The three lowest ¹D° levels of H⁻, with the repulsion screened at κ = 0.2

Two electrons move in continuous space around a fixed nucleus of charge 1. In atomic units,
H = p₁²/2 + p₂²/2 − 1/r₁ − 1/r₂ + exp(−0.2r₁₂)/r₁₂.
The ¹D° sector has L = 2, odd parity and symmetry in the positions of 1 and 2. It has no s orbitals, so its continuum starts at E∞ = −0.125, the 2p energy of H. Enclose its lowest levels E₁ ≤ E₂ ≤ E₃, relative to the binding energies Bₖ = E∞ − Eₖ, taking the bound on E₄ from a homotopy.

Bounds and the final ranges are rounded outwards (lower ends down, upper ends up), but Ritz values along the path to the nearest. Gaps, shortfalls and margins come from the printed numbers, unless stated otherwise.

The start. Dropping exp(−0.2r₁₂)/r₁₂ leaves the hydrogenic H(0), whose lowest ¹D° levels are at least −0.18056 (2p3d), −0.15625 (2p4d), −0.14500 (2p5d), −0.13889 (2p6d), −0.13521 (2p7d), −0.13282 (2p8d), −0.13118 (2p9d), −0.13000 (2p10d), −0.12914 (2p11d) and −0.12848 (2p12d).

The homotopy. H(t) = H(0) + t × exp(−0.2r₁₂)/r₁₂ increases with t, so a lower bound on a level holds for all later t. Each step picks a t at which level j is still under the known bound ρ on level j + 1, and bounds level j by Temple's inequality, Eⱼ ≥ ⟨H⟩ − σ²/(ρ − ⟨H⟩), for a function of 170 terms with variance σ². It starts from H(0)'s level 5, and rounds each bound down:
t | known | ⟨H(t)⟩ | σ² | new
1 | E₅ ≥ −0.13521 | −0.137821 | 9.45e-9 | E₄ ≥ −0.13783
So the index falls from 5 to 4, and that level's Ritz value at t = 1 is −0.13782.

The lowest Ritz values along the path, in the homotopy's space of 170 terms:
t | E₁ | E₂ | E₃ | E₄
0 | −0.18056 | −0.15625 | −0.14500 | −0.13889
0.25 | −0.17726 | −0.15513 | −0.14447 | −0.13859
0.5 | −0.17440 | −0.15412 | −0.14398 | −0.13832
0.75 | −0.17193 | −0.15320 | −0.14353 | −0.13806
1 | −0.16979 | −0.15236 | −0.14311 | −0.13782

Temple and Lehmann. Take the bound on E₄ as ρ = −0.13783. No level lies between E₃ and ρ, so (H − E₃)(H + 0.13783) ≥ 0. Any ψ with ⟨H⟩ < −0.13783 and variance σ² then gives E₃ ≥ ⟨H⟩ − σ²/(−0.13783 − ⟨H⟩). Temple's bound uses the third Rayleigh–Ritz function, and Lehmann's the function that maximizes the right-hand side, among
ψ = [Aw₂P(Ω) + Aw₁P(Ω − 2)] exp(−0.5r₁ − 0.17r₂) + Aw₂P(Ω − 2) exp(−0.75r₁ − 0.75r₂) + (1 ↔ 2),
where wⱼ = xⱼ + iyⱼ, A = w₁z₂ − z₁w₂, and each P(n) is any polynomial of degree n in r₁, r₂, r₁₂ (absent for n < 0). The table gives the Ritz upper bound, that function's variance, the two lower bounds, and the gap from Lehmann to Ritz.
Ω | terms | Ritz | σ² | Temple | Lehmann | gap/B₃ | seconds
1 | 4 | −0.076 | 0.00273 | – | – | – | 0.06
2 | 12 | −0.1429 | 2.54e-5 | −0.1480 | −0.1461 | 0.18 | 0.2
3 | 28 | −0.14305 | 2.03e-5 | −0.1470 | −0.14359 | 0.030 | 0.3
4 | 55 | −0.143103 | 5.18e-6 | −0.14409 | −0.143150 | 0.0026 | 0.6
5 | 96 | −0.143113 | 8.37e-7 | −0.14328 | −0.143126 | 7.2e-4 | 1
6 | 154 | −0.1431146 | 1.12e-7 | −0.143136 | −0.1431200 | 3.0e-4 | 3
Up to Ω = 1 the Ritz value exceeds −0.13783, so no lower bound is given. Interval arithmetic certifies −0.1431200 ≤ E₃ ≤ −0.1431146, and the upper bound gives the scale B₃ ≈ 0.01811.

A certificate of 12 terms:
ψ = (1 + 0.043r₁₂ − 0.0099r₂² − 0.0034r₂r₁₂ + 0.00032r₂³ + 0.000058r₂r₁₂² − 0.000018r₁₂³) Aw₂ exp(−0.5r₁ − 0.17r₂) + (−0.14 + 0.0058r₂) Aw₁ exp(−0.5r₁ − 0.17r₂) + (−1.1 − 0.35r₂ + 0.74r₁₂) Aw₂ exp(−0.75r₁ − 0.75r₂) + (1 ↔ 2)
has ⟨H⟩ ≈ −0.142165 and σ² ≈ 6.354e-6. Subtracting 6.354e-6/0.004335 gives E₃ ≥ −0.14364, which is 0.029 B₃ short of the upper bound. Refitting without each term in turn, with unrounded coefficients, multiplies the shortfall by 5.0, 1.5, 8.7, 1.4, 14, 1.2, 1.1, 1.2, 1.1, 1.0, 1.0, 1.2.

What mattered for E₃. With the space at Ω = 5 restricted in one way at a time, the unrounded bounds lie this far from the unrounded Ritz value at Ω = 6, in units of B₃:
restriction | terms | Ritz above | Lehmann below
full space | 96 | 6.7e-5 | 6.0e-4
without exp(−0.75r₁ − 0.75r₂) | 76 | 7.5e-4 | 7.2e-4
no r₁₂ in P | 41 | 0.0029 | 0.0015
even powers of r₁₂ in P | 60 | 6.0e-4 | 0.0012
P linear in r₁₂ | 68 | 1.2e-4 | 8.0e-4
P quadratic in r₁₂ | 84 | 6.9e-5 | 6.0e-4
only the factor Aw₂ | 76 | 9.7e-5 | 6.2e-4

Level 2. The lower bound on E₃ now serves as ρ = −0.14312, with
ψ = [Aw₂P(Ω) + Aw₁P(Ω − 2)] exp(−0.5r₁ − 0.21r₂) + Aw₂P(Ω − 2) exp(−0.75r₁ − 0.75r₂) + (1 ↔ 2).
Ω | terms | Ritz | σ² | Temple | Lehmann | gap/B₂ | seconds
1 | 4 | −0.15207 | 5.50e-5 | −0.1583 | −0.1573 | 0.19 | 0.05
2 | 12 | −0.15221 | 3.45e-5 | −0.1561 | −0.1533 | 0.040 | 0.2
3 | 28 | −0.152339 | 8.46e-6 | −0.15326 | −0.15248 | 0.0052 | 0.3
4 | 55 | −0.152360 | 1.44e-6 | −0.15252 | −0.152372 | 4.4e-4 | 0.6
5 | 96 | −0.1523627 | 1.94e-7 | −0.152384 | −0.1523672 | 1.6e-4 | 1
6 | 154 | −0.15236304 | 2.19e-8 | −0.1523655 | −0.1523641 | 3.9e-5 | 2
So −0.1523641 ≤ E₂ ≤ −0.15236304, and the upper bound gives the scale B₂ ≈ 0.02736.

A certificate of 11 terms:
ψ = (1 − 0.208r₂ + 0.0325r₁₂ + 0.0207r₂² − 0.0000248r₁r₂ − 0.00126r₁₂² − 0.000682r₂³ − 0.0000774r₂²r₁₂ + 0.0000612r₂r₁₂²) Aw₂ exp(−0.5r₁ − 0.21r₂) + (−0.349r₂ − 0.464r₁) Aw₂ exp(−0.75r₁ − 0.75r₂) + (1 ↔ 2)
has ⟨H⟩ ≈ −0.147953 and σ² ≈ 2.197e-5. Subtracting 2.197e-5/0.004833 gives E₂ ≥ −0.15250, which is 0.0050 B₂ short of the upper bound. Refitted without each term in turn, the shortfall grows by factors of 2.1, 2.8, 1.4, 3.5, 1.0, 1.2, 4.0, 1.1, 1.1, 1.2, 1.3.

Where the slack in E₂ is. By quadrature, each range of the larger distance holds these shares of the Ritz function's probability and variance:
max(r₁, r₂) | probability at Ω = 5 | σ² at Ω = 2 | σ² at Ω = 5
below 2 | < 0.1% | 3.4% | 5.2%
2 to 7 | 3.8% | 66.2% | 43.1%
7 to 20 | 21.4% | 24.5% | 37.4%
20 to 60 | 74.8% | 5.9% | 12.5%
above 60 | < 0.1% | < 0.1% | 1.8%

Level 1. The lower bound on E₂, rounded down, now serves as ρ = −0.1524, with
ψ = [Aw₂P(Ω) + Aw₁P(Ω − 2)] exp(−0.5r₁ − 0.37r₂) + Aw₂P(Ω − 2) exp(−0.75r₁ − 0.75r₂) + (1 ↔ 2).
Ω | terms | Ritz | σ² | Temple | Lehmann | gap/B₁ | seconds
0 | 1 | −0.1628 | 6.13e-4 | −0.222 | −0.222 | 1.3 | 0.02
1 | 4 | −0.1692 | 6.17e-5 | −0.1729 | −0.1714 | 0.049 | 0.04
2 | 12 | −0.169776 | 4.00e-6 | −0.17001 | −0.169866 | 0.0020 | 0.1
3 | 28 | −0.1697925 | 2.80e-7 | −0.169809 | −0.1698011 | 1.9e-4 | 0.2
4 | 55 | −0.16979321 | 2.43e-8 | −0.1697947 | −0.1697944 | 2.7e-5 | 0.5
5 | 96 | −0.169793239 | 3.07e-9 | −0.16979342 | −0.16979338 | 3.1e-6 | 1
So −0.16979338 ≤ E₁ ≤ −0.169793239, and the upper bound gives the scale B₁ ≈ 0.04479.

A certificate of 10 terms:
ψ = (1 + 0.15r₁₂ + 0.019r₂² − 0.012r₁r₂ + 0.0048r₁² + 0.0082r₂r₁₂ + 0.012r₁r₁₂ − 0.0096r₁₂² − 0.00026r₁²r₁₂ + 0.000074r₁₂³) Aw₂ exp(−0.5r₁ − 0.37r₂) + (1 ↔ 2)
has ⟨H⟩ ≈ −0.1697514 and σ² ≈ 1.94e-6. Subtracting 1.94e-6/0.0173514 gives E₁ ≥ −0.169864, which is 0.0016 B₁ short of the upper bound. Refitted without each term in turn, the shortfall grows by factors of 17, 6.1, 23, 4.0, 1.8, 2.6, 3.2, 3.0, 1.2, 1.1.

Uncertified moments of three trial functions for E₁, where a cusp is the mean logarithmic slope of ψ/A at contact:
function | Ritz, Ω = 2 | Lehmann, Ω = 2 | Ritz, Ω = 5
⟨r₁⟩ = ⟨r₂⟩ | 9.085 | 8.907 | 9.134
⟨r₁₂⟩ | 14.56 | 14.25 | 14.66
⟨1/r₁₂⟩ | 0.07690 | 0.07846 | 0.07662
cusp in r₁ (Kato's value: −0.5) | −0.5026 | −0.5011 | −0.4998

What the starting level buys:
start at t = 0 | steps in t | E₄ ≥ | margin over E₃'s upper bound, in B₃
E₄ ≥ −0.13889 | none | −0.13889 | 0.23
E₅ ≥ −0.13521 | 1 | −0.13783 | 0.29
E₆ ≥ −0.13282 | 1, 1 | −0.13783 | 0.29
E₇ ≥ −0.13118 | 1, 1, 1 | −0.13783 | 0.29
E₈ ≥ −0.13 | 1, 1, 1, 1 | −0.13783 | 0.29
E₉ ≥ −0.12914 | 1, 1, 1, 1, 1 | −0.13783 | 0.29
E₁₀ ≥ −0.12848 | 1, 1, 1, 1, 1, 1 | −0.13783 | 0.29

What follows. One unit of energy is about 27.211 eV, and the approximate values come from the lower ends. The last 2 columns show how far each lower bound falls short of the best upper one, divided by that level's scale.
k | Bₖ | ≈ Bₖ in eV | H(0) | Lehmann
1 | 0.044793239 to 0.044793380 | 1.22 | 0.24 | 3.1e-6
2 | 0.02736304 to 0.02736410 | 0.745 | 0.14 | 3.9e-5
3 | 0.0181146 to 0.0181200 | 0.493 | 0.10 | 3.0e-4
The fourth ¹D° level is bound by at most 0.013.